The head of the 2 ← 0 band of ⁶Li²⁰³Tl

For the ¹Σ⁺ state of ⁶Li²⁰³Tl, let ρ = r/(3.017 Å) > 0 be the scaled bond length and z = 1 − 1/ρ. At rotational quantum number J, in cm⁻¹,

H_J = 0.317(−d²/dρ² + J(J + 1)/ρ²) + V, V = 56700z² − 21000z³ − 52000z⁴ − 61000z⁵ + 530000z⁶.

The constant B = 0.317 belongs to the reduced mass 5.842 u. V was fitted to CCSD(T)/def2-TZVPP energies from 2.52 to 3.83 Å (rms error 2 cm⁻¹ about its unrounded minimum) and made to keep a single well outside that range; the rounded numbers define H_J.

Its eigenvalues are E(v, J), v = 0, 1, …. The R branch has lines R(J) = E(2, J + 1) − E(0, J). Find a J at which they stop rising and turn back, and prove it. All claims are about this model, not about experiment.

Bounds, including derived ones, are rounded outwards (lower ones down, upper ones up). Widths come from the rounded bounds, not all of which are printed.

An uncertified grid solution has rotational constants B₀ = 0.315450 and B₂ = 0.309212. With m = J + 1 the lines are then near 525.59 + 0.624662m − 0.006238m², highest at J ≈ 49.1. The centrifugal term −4Dm³, with D = 0.317²/56700 = 1.77×10⁻⁶, moves this to 45.4, and the grid's own lines peak at J = 46. A proof needs opposite signs for

R(46) − R(45) = E(2, 47) − E(2, 46) − E(0, 46) + E(0, 45),
R(47) − R(46) = E(2, 48) − E(2, 47) − E(0, 47) + E(0, 46).

Upper bounds alone decide neither. Sharp lower bounds up to v = 2 need a rough one on v = 3. Sturm's theorem gives V ≥ 48000(z + 0.0006)² − 1 on z < 1. This Kratzer potential has the exact levels 48000·1.0006²·(1 − g/n²) − 1, with g = 48000/0.317 = 151419.558 and n = v + ½ + √(g + (J + ½)²). Hence E(3, 45) ≥ 1483 (n = 395.277754), E(3, 46) ≥ 1510.7 (n = 395.395150), E(3, 47) ≥ 1538.9 (n = 395.515061) and E(3, 48) ≥ 1567.7 (n = 395.637487).

At J = 47, the 3 functions ρ^(419.1 + k) exp(−410ρ), k = 0, 1, 2, have Ritz values θ = 836.3274, 1093.8901, 1347.9284, rounded up. The residuals (H − θᵢ)φᵢ of the Ritz vectors have the Gram matrix

G ≈ [5.4518, −0.66993, 1.2578; −0.66993, 22.952, −4.5118; 1.2578, −4.5118, 54.620].

The distances to 1538.9 are d = 702.57, 445.01, 190.97. Lehmann's lower bounds are the eigenvalues of the matrix form of Temple's formula,

θᵢδᵢⱼ − Gᵢⱼ/√(dᵢdⱼ) ≈ [836.3196, 0.0012, −0.0034; 0.0012, 1093.8385, 0.0155; −0.0034, 0.0155, 1347.6424],

namely E(0, 47) ≥ 836.3195, E(1, 47) ≥ 1093.8385 and E(2, 47) ≥ 1347.6423.

The table's first two rows take their upper bounds from ρ^419.1 to ρ^421.1, times exp(−410ρ), and each later row adds one power at either end. Widths of enclosures are relative to 2B = 0.634, the spacing of lines near the band's origin. Bounds that are not printed are kept to 7 decimals. Lehmann's times leave out optimizing the Kratzer potential and the exponents.

lower bounds | width of E(0, 47) | width of E(2, 47) | R(46) − R(45) | R(47) − R(46) | time
Kratzer | 1770% | 7120% | [−57, 57] | [−57, 57] | 200 ms
Lehmann, 3 functions | 1.2% | 45% | [−0.33, 0.31] | [−0.33, 0.34] | 20 ms
Lehmann, 5 functions | 0.00019% | 43% | [−0.28, 0.28] | [−0.29, 0.27] | 30 ms
Lehmann, 7 functions | 3.2×10⁻⁵% | 0.0062% | [0.000278, 0.000345] | [−0.01411, −0.01399] | 30 ms
Lehmann, 9 functions | 1.6×10⁻⁵% | 0.0032% | [0.000295, 0.000336] | [−0.014061, −0.014018] | 40 ms
Lehmann, 11 functions | 1.6×10⁻⁵% | 1.6×10⁻⁵% | [0.0003152, 0.0003157] | [−0.0140396, −0.0140391] | 40 ms

Both signs are first decided with 7 functions. The last row gives

J | E(0, J) | E(2, J + 1) | R(J)
45 | [779.0574034, 779.0574035] | [1319.5165333, 1319.5165335] | [540.4591298, 540.4591301]
46 | [807.3960516, 807.3960517] | [1347.8554970, 1347.8554971] | [540.4594453, 540.4594455]
47 | [836.3204224, 836.3204225] | [1376.7658284, 1376.7658286] | [540.4454059, 540.4454062]

So the R branch of ⁶Li²⁰³Tl turns back at J = 46, about 14.9 cm⁻¹ above the band's origin. The rigid estimate 49.1 is 3 lines too late, and the corrected one, 45.4, is 1 line too early.

Gaps and ratios use the printed bounds unless stated. Intermediate decimals and uncertified values are each rounded from full precision.